Weighted clusters for the spin-1 bilinear-biquadratic model on the bond-decorated quartz net, b = 0.8

Spins 1 sit on the infinite quartz net with an extra site on every bond. Its 3D cell has nine sites (A1 to A3, B1 to B6), and B6(0,0,1) is B6 shifted by (0,0,1) cells. Each cell's twelve bonds are equivalent, with J = 1: A1–B1, A1–B2, A1–B3, A1–B6(0,0,1), A2–B1, A2–B3(1,1,0), A2–B4, A2–B5(1,0,0), A3–B2(0,1,−1), A3–B4, A3–B5, A3–B6.
H = Σ J [Sᵢ·Sⱼ + b (Sᵢ·Sⱼ)²] counts each bond once, with b = 0.8 and ħ = 1. Bound the ground-state energy per site, e.

Bounds are rounded outwards (lower ones down, upper ones up). Unless stated otherwise, gaps and percentages come from the printed numbers.

Let c be the mean of ⟨S·S⟩ over the bonds and q that of ⟨(S·S)²⟩ over the bonds. Then e = (4/3)c + (16/15)q. One bond has S·S = −2, −1, 1 at total spin 0, 1, 2, with levels 1.2, −0.2, 1.8. Term by term, e ≥ −(4/3) × 0.2 > −0.2667.

Any state bounds e from above. These repeat a unit along the given cell vectors, perhaps with commuting or disjoint gates on top, so that interval arithmetic can evaluate them on the infinite lattice.
optimized unit | repeated by | e ≤
nine unentangled spins | (1,0,0) (0,1,0) (0,0,1) | 0.8 + 10⁻⁶
one 9-site cluster | (1,0,0) (0,1,0) (0,0,1) | 0.5263
one 10-site and one 8-site cluster joined by four 3-site gates | (1,2,0) (1,0,0) (0,0,1) | 0.4670

For Anderson's cluster bound, spread one cell's total couplings, 12 for c and 9.6 for q, over the matching terms in a cluster, to make an operator W. Averaged over its symmetry copies, ⟨W⟩ = 9e in the ground state, so e ≥ λ/9 for its lowest eigenvalue λ. The weights can be tuned, and other terms added with weights that cancel over equivalent places, since neither changes that average. These are six of 43 clusters tried with tuned weights, each the best trade-off of bound and simplicity in its size range, except IV, picked as a weaker contrast:
I, A1 with three of its four neighbours: A1, B1, B2, B3
II, A1 with its four neighbours: A1, B1, B2, B3, B6(0,0,1)
III, A1 with its four neighbours and two further sites: A1, B1, B2, B3, B6(0,0,1), A2(−1,−1,0), A3(0,−1,1)
IV, B1 with its two neighbours and four further sites: B1, A1, A2, B4, B6(0,0,1), A3, A3(0,0,1)
V, A1 with its four neighbours and three further sites: A1, B1, B2, B3, B6(0,0,1), A2(−1,−1,0), A2, A3(0,−1,1)
VI, B1 with its two neighbours and six further sites: B1, A1, A2, B4, B6(0,0,1), B3, B3(1,1,0), B2, B5(1,0,0)

The table has certified lower bounds on e, with the number of free weights in brackets. The gap is from a row's best bound to the best trial state's energy, relative to 0.9552, that state's depth below the infinite-temperature energy 64/45.
cluster | sites | bonds | equal weights | tuned weights | added pair terms | added four-site terms | gap | seconds
I | 4 | 3 | 0.1505 | 0.1505 (4) | none free | none free | 33% | <0.1
II | 5 | 4 | 0.3495 | none free | none free | none free | 12% | <0.1
III | 7 | 6 | 0.1826 | 0.3511 (4) | 0.3511 (6) | 0.3511 (9) | 12% | 0.5
IV | 7 | 6 | 0.0241 | 0.0556 (4) | 0.0562 (8) | 0.0562 (14) | 43% | 0.3
V | 8 | 7 | 0.1673 | 0.3513 (12) | 0.3516 (34) | 0.3518 (139) | 12% | 24
VI | 9 | 8 | 0.3539 | 0.3650 (6) | 0.3670 (12) | not run | 10% | 2
On VI, tuned weights close 9.8% of the gap from 0.3539 and added pair terms 1.8%. The 5 sites of II beat the 7 of IV by 0.2933.

Number the sites of VI from 1 to 9. Each row's terms share its weight evenly.
for | terms | equal weight | mean in a ground state of that W | tuned weight
c | 1–2, 1–3 | 3 | −0.567 | 3.38
c | 2–5, 3–4 | 3 | −0.763 | 2.87
c | 2–6, 3–7 | 3 | −0.767 | 2.87
c | 2–8, 3–9 | 3 | −0.796 | 2.88
q | 1–2, 1–3 | 2.4 | 1.365 | 2.6
q | 2–5, 3–4 | 2.4 | 1.204 | 2.34
q | 2–6, 3–7 | 2.4 | 1.201 | 2.33
q | 2–8, 3–9 | 2.4 | 1.174 | 2.33
Equal weights let c be −0.796 on 2–8 but −0.567 on the equivalent 1–2. Tuning gives these two terms the weights 1.4 and 1.7, and both means become −0.714 in a mixture of the tuned W's lowest states. For total Sᶻ = 0, 1, 2, 3, 4, W's lowest levels are 3.2847, 3.2847, 3.2848, 3.2848, 4.0930, and no other sector goes below the least of them. With these rounded weights, interval Cholesky factorization proves W ≥ 3.2846, so e ≥ 0.3649. The table's 0.3650 comes from a separate certificate, with the weights tuned to seven decimals.

That optimum still tells apart operators that the lattice makes equivalent. Added terms equalize the sets (a), (b) and (c) in turn, each the best of up to four tried, using three of the six further free weights.
set | added terms | mean just before its turn | weight
(a) | S·S on 1–6, 1–7 | 0.028 | −0.058
(a) | S·S on 4–9, 5–8 | 0.195 | 0.058
(b) | S·S on 1–8, 1–9 | 0.001 | −0.058
(b) | S·S on 4–7, 5–6 | 0.171 | 0.058
(c) | S·S on 1–4, 1–5 | −0.030 | −0.058
(c) | S·S on 6–8, 7–9 | 0.170 | 0.058
The eight earlier weights are now 3.772, 2.743, 2.742, 2.743, 3.097, 2.168, 2.167, 2.168. With this rounding, W ≥ 3.2997, so e ≥ 0.3666, a gain of 0.0017. With unrounded weights, the three steps bring 25.7%, 31.8% and 42.5% of the gain. The table's 0.3670 comes from a separate certificate, with all twelve free weights tuned to seven decimals.

The best lower bound is the table's entry for VI with added pair terms, whose certificate isn't printed. So 0.3670 ≤ e ≤ 0.4670, which is 0.3330 to 0.4330 below the unentangled state's 0.8. Diagonalizing 9 sites with periods (1,0,0) (0,1,0) (0,0,1) gives an uncertified 0.3604, which the lower bound rules out for the infinite lattice.
uncertified mean | optimum of cluster VI | best trial state | difference × coefficient in e
c | −0.7103 | −0.7599 | −0.0661
q | 1.2320 | 1.3876 | 0.1660
The last column adds up to 0.0999, which differs from cluster VI's gap of 0.1000 owing to rounding.

Retuning cluster V, without added terms, at other values of b gives these bounds, beside its uncertified means:
b | e ≥ | c | q
0.2 | −1.0651 | −1.24 | 2.22
0.4 | −0.4867 | −1.21 | 2.10
0.6 | 0.0063 | −0.83 | 1.39
1 | 0.6666 | −0.61 | 1.11
1.2 | 0.9502 | −0.55 | 1.05
1.6 | 1.5028 | −0.51 | 1.03
Used as a trial state at another b, the original ground state has energy e + ((4/3)q)(b − 0.8), which can't be below that row's bound. Since e ≤ 0.4670, b = 0.6 gives q ≤ (0.0063 − 0.4670)/(−4/15) ≤ 1.728.